A spin-4 Bose gas with collision energies 0, 5, 2, 0, 2: bounds for all particle numbers

N bosons of spin f = 4 share one spatial mode, so each has 9 states. With n_F the number of pairs of total spin F = 0, 2, 4, 6, 8,
H = 5 n₂ + 2 n₄ + 2 n₈.
Bound the ground-state energy E_N for every N, and the energy per pair e = lim 2E_N/N².

Bounds are rounded outwards (lower ones down, upper ones up), and the certificate's constant and x_F terms down. Gaps and percentages come from the printed numbers.

The energy per pair is linear in the fractions x_F of pairs with each F, and any condensate bounds it from above. In one Zeeman state the x_F are squared Clebsch–Gordan coefficients, and the energies are about 2 for |4⟩, 1.067 for |3⟩, 1.491 for |2⟩, 2.225 for |1⟩ and 1.807 for |0⟩. The lowest has x = (0, 0, 0, 7/15, 8/15). Among all superpositions of two Zeeman states, the following have the two lowest interior minima. The state √p |2⟩ + √(1 − p) |−2⟩ has (82/55) p² + (82/55) (1 − p)² + (4964/3465) p(1 − p), which is 3824/3465 ≤ 1.104 at p = 1/2. The state √p |4⟩ + √(1 − p) |0⟩ has 2 p² + (1252/693) (1 − p)² + (12/11) p(1 − p), which is 12638/10351 ≤ 1.221 at p = 437/941. Varying all 9 amplitudes gives e ≤ 0.970, with x ≈ (0.11111, 0, 0.22844, 0.40404, 0.25641).

For k = 1, …, 8, the rank-k multipole's square, N + 2 Σ R_k(F) n_F with the 6j symbol R_k(F) = 9{4 4 F; 4 4 k}, isn't negative. So G_k = Σ R_k(F) x_F ≥ −1/(N − 1), which tends to 0. Minimizing over the x_F under such conditions bounds e from below. Start from e ≥ 0 at x₀ = 1, and each time impose the violated one that gains most. Bounds come from the unrounded minima.
1. G₃ = (−770 x₀ − 167 x₂ + 365 x₄ − 119 x₆ + 196 x₈)/770 is −1 there. Imposing G₃ ≥ 0 gives e ≥ 0.491, at x₄ = 119/484 and x₆ = 365/484. In its place, G₁ (which was −1.0) would give no gain, G₅ (which was −1.0) would give no gain and G₇ (which was −1.0) would give no gain.
2. G₂ = (1540 x₀ + 883 x₂ − 230 x₄ − 791 x₆ + 784 x₈)/1540 is −0.424 there. Imposing G₂ ≥ 0 gives e ≥ 0.900, at x₀ = 2/57, x₆ = 88/171 and x₈ = 77/171. In its place, G₁ (which was −0.085) would give 0.545.
3. G₇ = (−1430 x₀ + 364 x₂ + 560 x₄ + 76 x₆ + x₈)/1430 is −0.00742 there. Imposing G₇ ≥ 0 gives e ≥ 0.923, at x₀ ≈ 0.027, x₆ ≈ 0.511 and x₈ ≈ 0.462.
All 8 now hold. As Σ x_F = 1,
5 x₂ + 2 x₄ + 2 x₈ ≥ 0.923 + 2.111 G₂ + 3.034 G₇ + 2.0943 x₂ + 0.2041 x₄,
so for every N, 0.923 N(N − 1) − 5.145 N ≤ 2E_N ≤ 0.970 N(N − 1). This certificate is rounded.

Unrounded, the best condensate has G₁ ≈ 0, G₂ ≈ 0, G₃ ≈ 0, G₄ ≈ 0.23, G₅ ≈ 0, G₆ ≈ 0.28, G₇ ≈ 0, G₈ ≈ 0.14. With its energy rounded up to 0.970, the excess of 0.047 over 0.923 comes from the certificate's terms (multiplier times value in the unrounded state), led by 0.2041·0.228 for x₄ (99%). The other 1% is rounding.

Any q of the bosons have at least the q-particle ground energy, so that energy per pair also bounds e. It can be taken for the plain H, or after subtracting the best multiples of the G_k.
q | levels | e ≥, plain | e ≥, with G_k | gap | time
2 | 5 | 0.000 | 0.923 | 6.3% | 1 ms
3 | 13 | 0.533 | 0.926 | 5.9% | 90 ms
4 | 33 | 0.538 | 0.926 | 5.9% | 0.1 s
6 | 151 | 0.715 | 0.930 | 5.4% | 0.2 s
8 | 526 | 0.797 | 0.933 | 5.0% | 0.5 s
Gaps are shares of 77/45 − 0.970, the gain over the mean pair energy. So 0.933 ≤ e ≤ 0.970, with the lower bound from the row q = 8, whose own certificate isn't printed. With the energy capped at that upper bound, the linear program proves that the optimal condensate has 0.011 ≤ x₀ and a spin per boson, √(20 G₁), of at most 2.84.

At finite N, the bounds on E_N are:
N | ≥ (same certificate) | ≥ (linear program at this N) | ≤ (diagonalization) | ≤ (condensate)
6 | −1.6 | 3.9 | 10.8 | 14.6
8 | 5.2 | 12.4 | 22.4 | 27.2
9 | 10.0 | 18.1 | 30.3 | 35.0
12 | 30.0 | 40.3 | 57.6 | 64.1
16 | 69.6 | 82.6 | 108.4 | 116.4